H at 6 bohr from a hard wall, in an electric field of 0.004, m = 1: a lower bound from the local energy, built term by term

An electron moves at distance r from a nucleus of charge 1 fixed at the origin. An electric field of 0.004 is parallel to z. A hard wall confines it to z ≥ −6. E is the lowest level with angular momentum 1 about the z axis. In atomic units
  H = −∇²/2 + V, with V = z/250 − 1/r.
A large variational calculation gives E ≈ −0.120896 (computed). The task is to prove a lower bound without a basis set.

The configurations are |z| ≤ r with z ≥ −6. The lowest state is unique and has no nodes beyond those that its symmetry forces, so it is χ times a function of r and z, where χ = x + iy. As ∇²χ = 0, ∇²(χf) = χΔf, where Δf = ∇²f + 2∇χ·∇f/χ. Then
  |∇r|² = 1, |∇z|² = 1, ∇r·∇z = z/r, Δr = 4/r, Δz = 0.

The local energy of φ = χ exp(−S) is
  W = Hφ/φ = V + ΔS/2 − |∇S|²/2.
For any state ψ of this form, integration by parts gives ⟨ψ|H − W|ψ⟩ = ∫|∇ψ − ψ∇φ/φ|²/2 ≥ 0, so E ≥ inf W (Barta's inequality). Here S must be finite inside the region. It may have cusps, but no kink across a surface, which would add a delta function to W. W is concave in the coefficients of S, so optimizing them is a convex problem with one constraint for each configuration, and only a few constraints are active. Adding a multiple of f to S changes W at the rate Δf/2 − ∇S·∇f. It can raise the best bound by at most its coefficient times the sum of these rates, weighted by the active constraints' Lagrange multipliers. Limits are for ε → 0⁺. Where W diverges, the constraint is that its leading coefficient is not negative, and the rates are those of that coefficient. The rates use the printed coefficients. Multipliers and optimized values are only computed. The multipliers add up to 1, apart from those where W diverges, and negligible ones are left out. “Proved” means that W ≥ the bound, with its denominators cleared, was verified rigorously for all configurations by Bernstein subdivision. Proved bounds are rounded down, and the gaps and their percentages come from the bounds and E as printed.

Start with S = αr + βz + γ ln(6 + z), for which
  W = (2α − 1)/r − α²/2 + z/250 − γ/(2(6 + z)²) − (β + γ/(6 + z))²/2 − αz(β + γ/(6 + z))/r.
With γ = −0.1, β = 0.044 and α = 0.502, E ≥ −0.1327 is proved, which leaves a gap of 0.012 to the computed E.
At the optimum, the active constraints are:
  (1) r = 1/ε + 2.9, z = −2.9 (far away, at 90° to +z): W → −α²/2 − β²/2 − 10βγ/31 − 50γ²/961 − 50γ/961 − 29/2500, multiplier 0.35
  (2) r = 4.4, z = −4.4 (along −z): multiplier 0.33
  (3) r = 1.7, z = 1.7 (along +z): multiplier 0.32
Constraint (1) lies on r = 1/ε − z, where
  W → −α²/2 + z/250 − γ/(2(6 + z)²) − (β + γ/(6 + z))²/2.

Each new term comes from a scan of simple ones, with constants sized from the variational wave function. Every candidate in turn is added, with all the coefficients roughly optimized, and one is picked by how much of the gap it closes, with a penalty for a long Δf. The other candidates shown are sampled afterwards, favouring those that gain, but leaving out any that beat it or nearly tie. Pairs of the candidates shown are tried too, though some may be skipped. A pair is kept only if it looks clearly better than those tried that include the term picked and have no tiny coefficient. The search also tries dropping a term that it added earlier, or changing any constant in it. These tries are reported only when they are adopted.

Round 1. About 50 candidates are tried for a term δf, including these:
  f = z³/r², Δf = 6z/r² − 14z³/r⁴.
  f = z³/(20 + r)³, Δf = 6z/(20 + r)³ − 30z³/(r(20 + r)⁴) + 12z³/(20 + r)⁵.
  f = z²/(30 + r²), Δf = 2/(30 + r²) − 18z²/(30 + r²)² + 8r²z²/(30 + r²)³.
  f = z³/(5 + r)³, Δf = 6z/(5 + r)³ − 30z³/(r(5 + r)⁴) + 12z³/(5 + r)⁵.
  f = 1/(10 + r − z), Δf = −40/(r(10 + r − z)³).
With all the coefficients optimized again:
  f | rates at (1), (2), (3) | weighted sum | best δ | bound
  z³/r² | 0, 1.4, −2.9 | −0.47 | −0.0016 | −0.1318
  z³/(20 + r)³ | 0, 0.0016, −0.00011 | 0.00049 | 4.3 | −0.1308
  z²/(30 + r²) | 0, −0.095, −0.043 | −0.045 | −0.22 | −0.1260
  z³/(5 + r)³ | 0, 0.034, −0.014 | 0.0067 | 0.13 | −0.1316
  1/(10 + r − z) | 0, 0.0023, −0.012 | −0.0031 | −2.9 | −0.1270
Keep z²/(30 + r²), so that S = αr + βz + γ ln(6 + z) + δz²/(30 + r²).
With δ = −0.22, γ = −0.33, β = 0.082 and α = 0.506, E ≥ −0.1261 is proved, which leaves a gap of 0.0052.
At the optimum, the active constraints are:
  (1) r = 2.9, z = 0.6 (at 78° to +z): multiplier 0.67
  (2) r = 1/ε + 1.6, z = −1.6 (far away, at 90° to +z): W → −α²/2 − β²/2 − 5βγ/22 − 25γ²/968 − 25γ/968 − 4/625, multiplier 0.16
  (3) r = 4.5, z = −4.5 (along −z): multiplier 0.13
  (4) r = 9.6, z = −2.5 (at 105° to +z): multiplier 0.04
Constraint (3) lies on r = −z, where
  W = (1 − 2α)/z + z/250 + δ/(30 + z²) − 9δz²/(30 + z²)² + 4δz⁴/(30 + z²)³ − γ/(2(6 + z)²) − (α − β − 2δz/(30 + z²) + 2δz³/(30 + z²)² − γ/(6 + z))²/2.

Round 2. About 45 candidates are tried for a term ηf, including these:
  f = z³/(5 + r)³.
  f = 1/(11 + z), Δf = 2/(11 + z)³.
  f = r² − z², Δf = 8. It makes ε²W → −2η² at r = 1/ε, z = 0, so η = 0.
  f = rz, Δf = 6z/r. It makes ε²W → −η²/2 at r = 1/ε, z = 0, so η = 0.
  f = r², Δf = 10. It makes ε²W → −2η² at r = 1/ε, z = 0, so η = 0.
  f = ln(10 + z²), Δf = 2/(10 + z²) − 4z²/(10 + z²)².
  f = z/(10 + r²), Δf = 8r²z/(10 + r²)³ − 14z/(10 + r²)².
With all the coefficients optimized again:
  f | rates at (1), (2), (3), (4) | weighted sum | best η | bound
  z³/(5 + r)³ | 0.0032, 0, 0.038, −0.0017 | 0.0070 | 0.33 | −0.1246
  1/(11 + z) | 0.0016, 0.0013, −0.011, −0.00025 | −0.00016 | −14 | −0.1250
  ln(10 + z²) | 0.075, 0.049, −0.20, −0.027 | 0.031 | 0.021 | −0.1258
  z/(10 + r²) | −0.011, 0, 0.014, −0.00020 | −0.0056 | −0.21 | −0.1253
Keep z³/(5 + r)³, so that S = αr + βz + γ ln(6 + z) + δz²/(30 + r²) + ηz³/(5 + r)³.
With η = 0.3, δ = −0.254, γ = −0.45, β = 0.1 and α = 0.5072, E ≥ −0.1247 is proved, which leaves a gap of 0.0038.
At the optimum, the active constraints are:
  (1) r = 3.8, z = 0 (at 90° to +z): multiplier 0.62
  (2) r = 7.4, z = −2.8 (at 112° to +z): multiplier 0.18
  (3) r = 1.6, z = 1.6 (along +z): multiplier 0.09
  (4) r = 4.6, z = −4.6 (along −z): multiplier 0.07
  (5) r = 8, z = 8 (along +z): multiplier 0.04
Constraint (1) lies on z = 0, where
  W = (2α − 1)/r − α²/2 − γ/72 − (β + γ/6)²/2 + δ/(30 + r²).

Round 3. About 45 candidates are tried for a term ζf, including these:
  f = z³/r².
  f = r². It makes ε²W → −2ζ² at r = 1/ε, z = 0, so ζ = 0.
  f = ln(20 + r² − z²), Δf = 8/(20 + r² − z²) − 4r²/(20 + r² − z²)² + 4z²/(20 + r² − z²)².
  f = z²/(2 + r), Δf = 2/(2 + r) − 8z²/(r(2 + r)²) + 2z²/(2 + r)³.
  f = 1/(5 + r + z), Δf = −20/(r(5 + r + z)³).
  f = ln(2 + z²), Δf = 2/(2 + z²) − 4z²/(2 + z²)².
With all the coefficients optimized again:
  f | rates at (1), (2), (3), (4), (5) | weighted sum | best ζ | bound
  z³/r² | 0, −0.067, −3.0, 1.6, −1.1 | −0.21 | −0.0011 | −0.1244
  ln(20 + r² − z²) | −0.020, −0.058, 0.2, 0.2, 0.2 | 0.017 | 0.026 | −0.1243
  z²/(2 + r) | 0.17, −0.013, −0.53, −0.82, −0.70 | −0.030 | −0.011 | −0.1244
  1/(5 + r + z) | 0.0030, 0.0018, 0.0045, −0.017, 0.0025 | 0.0015 | 0.20 | −0.1243
  ln(2 + z²) | 0.5, −0.18, −0.40, −0.31, −0.15 | 0.21 | 0.0028 | −0.1242
Keep ln(2 + z²), so that S = αr + βz + γ ln(6 + z) + δz²/(30 + r²) + ηz³/(5 + r)³ + ζ ln(2 + z²).
With ζ = 0.003, η = 0.38, δ = −0.34, γ = −0.528, β = 0.111 and α = 0.5063, E ≥ −0.1243 is proved, which leaves a gap of 0.0034.
At the optimum, the active constraints are:
  (1) r = 6.6, z = −1.84 (at 106° to +z): multiplier 0.35
  (2) r = 3.16, z = 0.53 (at 80° to +z): multiplier 0.34
  (3) r = 4.67, z = −0.97 (at 102° to +z): multiplier 0.13
  (4) r = 1.36, z = 1.36 (along +z): multiplier 0.08
  (5) r = 4.7, z = −4.7 (along −z): multiplier 0.06
  (6) r = 9, z = 9 (along +z): multiplier 0.04
Constraint (4) lies on r = z, where
  W = (2α − 1)/z + z/250 + ζ/(2 + z²) − 2ζz²/(2 + z²)² + δ/(30 + z²) − 9δz²/(30 + z²)² + 4δz⁴/(30 + z²)³ + 3ηz/(5 + z)³ − 15ηz²/(5 + z)⁴ + 6ηz³/(5 + z)⁵ − γ/(2(6 + z)²) − (α + β + 2ζz/(2 + z²) + 2δz/(30 + z²) − 2δz³/(30 + z²)² + 3ηz²/(5 + z)³ − 3ηz³/(5 + z)⁴ + γ/(6 + z))²/2.

Round 4. About 45 candidates are tried for a term κf, including these:
  f = z², Δf = 2. It makes ε²W → −2κ² at r = 1/ε, z = 1/ε, so κ = 0.
  f = z/(10 + r²).
  f = z²/r, Δf = 2/r − 6z²/r³.
  f = ln(10 + r² − z²), Δf = 8/(10 + r² − z²) − 4r²/(10 + r² − z²)² + 4z²/(10 + r² − z²)².
  f = z²/(2 + r).
  f = 1/(5 + r + z).
  f = ln(30 + r²), Δf = 10/(30 + r²) − 4r²/(30 + r²)².
With all the coefficients optimized again:
  f | rates at (1), (2), (3), (4), (5), (6) | weighted sum | best κ | bound
  z/(10 + r²) | 0.00072, −0.0078, 0.0023, −0.092, 0.011, 0.0012 | −0.0088 | −0.081 | −0.1238
  z²/r | 0.077, 0.27, 0.17, −2.0, −1.2, −0.80 | −0.12 | −0.0014 | −0.1242
  ln(10 + r² − z²) | −0.076, −0.0049, −0.061, 0.4, 0.4, 0.4 | 0.036 | 0.013 | −0.1240
  z²/(2 + r) | 0.057, 0.17, 0.12, −0.48, −0.88, −0.71 | −0.026 | −0.014 | −0.1240
  1/(5 + r + z) | 0.0022, 0.0034, 0.0022, 0.0017, −0.017, 0.0021 | 0.0014 | 0.19 | −0.1240
  ln(30 + r²) | −0.0395, 0.0319, −0.0106, 0.108, −0.0562, −0.0621 | −0.0016 | no gain (meaning under about 1% of what is left to gain)
Keep z/(10 + r²), so that S = αr + βz + γ ln(6 + z) + δz²/(30 + r²) + ηz³/(5 + r)³ + ζ ln(2 + z²) + κz/(10 + r²).
With κ = −0.08, ζ = 0.003, η = 0.3, δ = −0.27, γ = −0.46, β = 0.104 and α = 0.5037, E ≥ −0.124 is proved, which leaves a gap of 0.0031.
At the optimum, the active constraints are:
  (1) r = 3.55, z = 0.98 (at 74° to +z): multiplier 0.39
  (2) r = 2.76, z = −0.62 (at 103° to +z): multiplier 0.27
  (3) r = 6.9, z = −2.4 (at 110° to +z): multiplier 0.21
  (4) r = 7.6, z = 7.6 (along +z): multiplier 0.07
  (5) r = 4.6, z = −4.6 (along −z): multiplier 0.06

Round 5. About 40 candidates are tried for a term νf, including these:
  f = ln(20 + r² − z²).
  f = 1/(11 + z).
  f = z²/(100 + r²), Δf = 2/(100 + r²) − 18z²/(100 + r²)² + 8r²z²/(100 + r²)³.
  f = z³/r².
  f = 1/(5 + r + z).
With all the coefficients optimized again:
  f | rates at (1), (2), (3), (4), (5) | weighted sum | best ν | bound
  ln(20 + r² − z²) | −0.0017, 0.031, −0.057, 0.2, 0.2 | 0.022 | 0.017 | −0.12360
  1/(11 + z) | 0.0017, 0.000049, −0.00091, 0.0018, −0.013 | −0.00017 | −13 | −0.12321
  z²/(100 + r²) | 0.0056, 0.0080, 0.00062, −0.046, −0.047 | −0.0016 | −0.19 | −0.12368
  z³/r² | 0.176, −0.213, −0.0848, −1.10, 1.56 | 0.0099 | no gain
  1/(5 + r + z) | 0.0042, −0.0020, 0.0019, 0.0026, −0.017 | 0.00066 | 0.12 | −0.12380
Keep 1/(11 + z), so that S = αr + βz + γ ln(6 + z) + δz²/(30 + r²) + ηz³/(5 + r)³ + ζ ln(2 + z²) + κz/(10 + r²) + ν/(11 + z).
With ν = −12, κ = −0.1, ζ = 0.002, η = 0.2, δ = −0.13, γ = −0.957, β = 0.086 and α = 0.503, E ≥ −0.1234 is proved, which leaves a gap of 0.0025.

So far, S = 0.503r + 0.086z − 0.957 ln(6 + z) − 0.13z²/(30 + r²) + 0.2z³/(5 + r)³ + 0.002 ln(2 + z²) − 0.1z/(10 + r²) − 12/(11 + z)
gives E ≥ −0.1234. The gap is 21% of the first one. Optimized, all the terms give −0.1232, and leaving out one that was added earlier would give:
  without z²/(30 + r²): −0.1256
  without z³/(5 + r)³: −0.1242
  without ln(2 + z²): −0.1236
  without z/(10 + r²): −0.1240

The search went further. Those steps are left out, as each gained little or was not proved, but they did lead to a better bound. The best one proved is E ≥ −0.12292, which leaves a gap of 0.0020, and comes from
  S = 0.504r + 0.092z − ln(6 + z) − 0.21z²/(30 + r²) + 0.27z³/(5 + r)³ + 0.024 ln(10 + z²) − 0.08z/(10 + r²) − 12/(11 + z).